Magnetization steps of spins 1/2 on a rhombic dodecahedron

All 14 sites have spin s = 1/2. H = Σ J Sᵢ·Sⱼ over 24 bonds:
J = 1 on the path 1–2–…–13, 1–4, 1–6, 2–7, 2–13, 3–12, 4–11, 5–10, 6–9, 8–13, 8–14, 10–14, 12–14
Bound the lowest energy E(S) of each total spin. With M the total Sᶻ, which M are provably the ground state's in H − hM?

Bounds on E(S) are rounded outwards (lower ones down, upper ones up). Gaps, steps and percentages come from the printed numbers.

The polarized state has E(7) = 24×0.25 = 6. A magnon Σ uᵢS⁻ᵢ lowers this by ε if εuᵢ = Σⱼ J sⱼ(uᵢ − uⱼ). Here Σⱼ J sⱼ is 1.5 on {1,3,5,7,9,11,13,14} and 2 on {2,4,6,8,10,12}, which leads to ε(ε − 3/2)⁴(ε − 2)²(ε − 7/2)(ε² − (7/2)ε + 2)³ = 0. The largest ε is 3.5. Magnons are bosons whose hard cores and SᶻSᶻ repulsion (J > 0) only raise the energy, so E(7 − k) ≥ 6 − 3.5k, and ε is the saturation field. A mode with this ε has u = 3 on {1,3,5,7,9,11,13,14} and −4 on {2,4,6,8,10,12}.

For S = 3, split H − (9/4)M into solvable pieces and their symmetry images, whose minima add up to a lower bound. S(A) sums the spins on the sites A, and a ⊗ b → c gives the sizes of two spins and of their sum. M′ is a piece's own M:
  (1/8) S₂·S(1,3) − (3/16)M′ is least at 1/2 ⊗ 1 → 1/2: (1/8)×(−1) − (3/16)×(1/2) = −7/32 [24 images]
  (3/8) S(1,3)·S(2,4) − (3/8)M′ is least at 1 ⊗ 1 → 0: (3/8)×(−2) − (3/8)×0 = −3/4 [12 images]
Bonds in several pieces get their full J: 2×3/8 + 2×1/8 = 1 on 1–2 (and bonds equivalent by symmetry). The pieces' fields total 3×3/8 + 6×3/16 = 9/4 on 1, 3, 5, 7, 9, 11, 13, 14; 4×3/8 + 4×3/16 = 9/4 on 2, 4, 6, 8, 10, 12. The sum is −24×7/32 − 12×3/4 = −57/4, so at M = S, E(S) ≥ −57/4 + (9/4)S.

A moment bound minimizes ⟨H⟩ requiring only ⟨O†O⟩ ≥ 0 for spin polynomials O of a given degree (at degree 3, scalars and vectors on connected sites), and that S² acts as S(S+1) in the moments used. From degree 2 it also uses two facts about a sector's lowest state: ⟨[H, Sᵢ·Sⱼ×Sₖ]⟩ = 0, and ⟨[O, [H, O]]⟩ ≥ 0 for O = Σ c Sᵢ·Sⱼ. At S = 3 the sizes are 7 (<0.1 s), 102 (0.1 s) and 411 (0.4 s) moments. Certified bounds on E(S), with the pieces retuned for each S:
S | multiplets | magnons ≥ | pieces ≥ | degree 1 ≥ | degree 2 ≥ | degree 3 ≥ | trial ≤
6 | 13 | 2.500 | 2.400 | −8.251 | 2.499 | 2.499 | 2.500
5 | 77 | −1.000 | −1.200 | −11.251 | −0.763 | −0.702 | −0.681
4 | 273 | −4.500 | −4.800 | −13.751 | −3.574 | −3.477 | −3.428
3 | 637 | −8.000 | −7.500 | −15.751 | −5.829 | −5.751 | −5.687
2 | 1001 | −11.500 | −9.000 | −17.251 | −7.514 | −7.463 | −7.388
1 | 1001 | −15.000 | −9.000 | −17.348 | −8.603 | −8.568 | −8.553
0 | 429 | −18.500 | −9.000 | −14.464 | −7.678 | −7.508 | −7.316

Relative to the spectrum's width, about 6 + 8.553 = 14.553, the worst gaps to the trial energies are 77% for magnons (at S = 0), 12% for pieces (at S = 3), 74% for degree 1 (at S = 6), 2.5% for degree 2 (at S = 0) and 1.3% for degree 3 (at S = 0).

M = S is lowest wherever its trial energy − hS is below the lower bound − hS′ of every other spin S′. That proves these steps below saturation:
  M = 1 between h = 0 and −7.463 + 8.553 = 1.09
  M = 2 between h = −7.388 + 8.568 = 1.18 and −5.751 + 7.388 = 1.637
  M = 3 between h = −5.687 + 7.463 = 1.776 and −3.477 + 5.687 = 2.21
  M = 4 between h = −3.428 + 5.751 = 2.323 and −0.702 + 3.428 = 2.726
  M = 5 between h = −0.681 + 3.477 = 2.796 and 2.5 + 0.681 = 3.181
  M = 6 between h = 2.5 + 0.702 = 3.202 and 6 − 2.5 = 3.5
The widest of these, at 1/7 of the full M, spans 31% of the saturation field. With the upper and lower bounds swapped, the same test shows that S = 0 is never lowest at any h ≥ 0. The graph is bipartite, so Lieb–Mattis gives S = 1 at h = 0 without any numerics.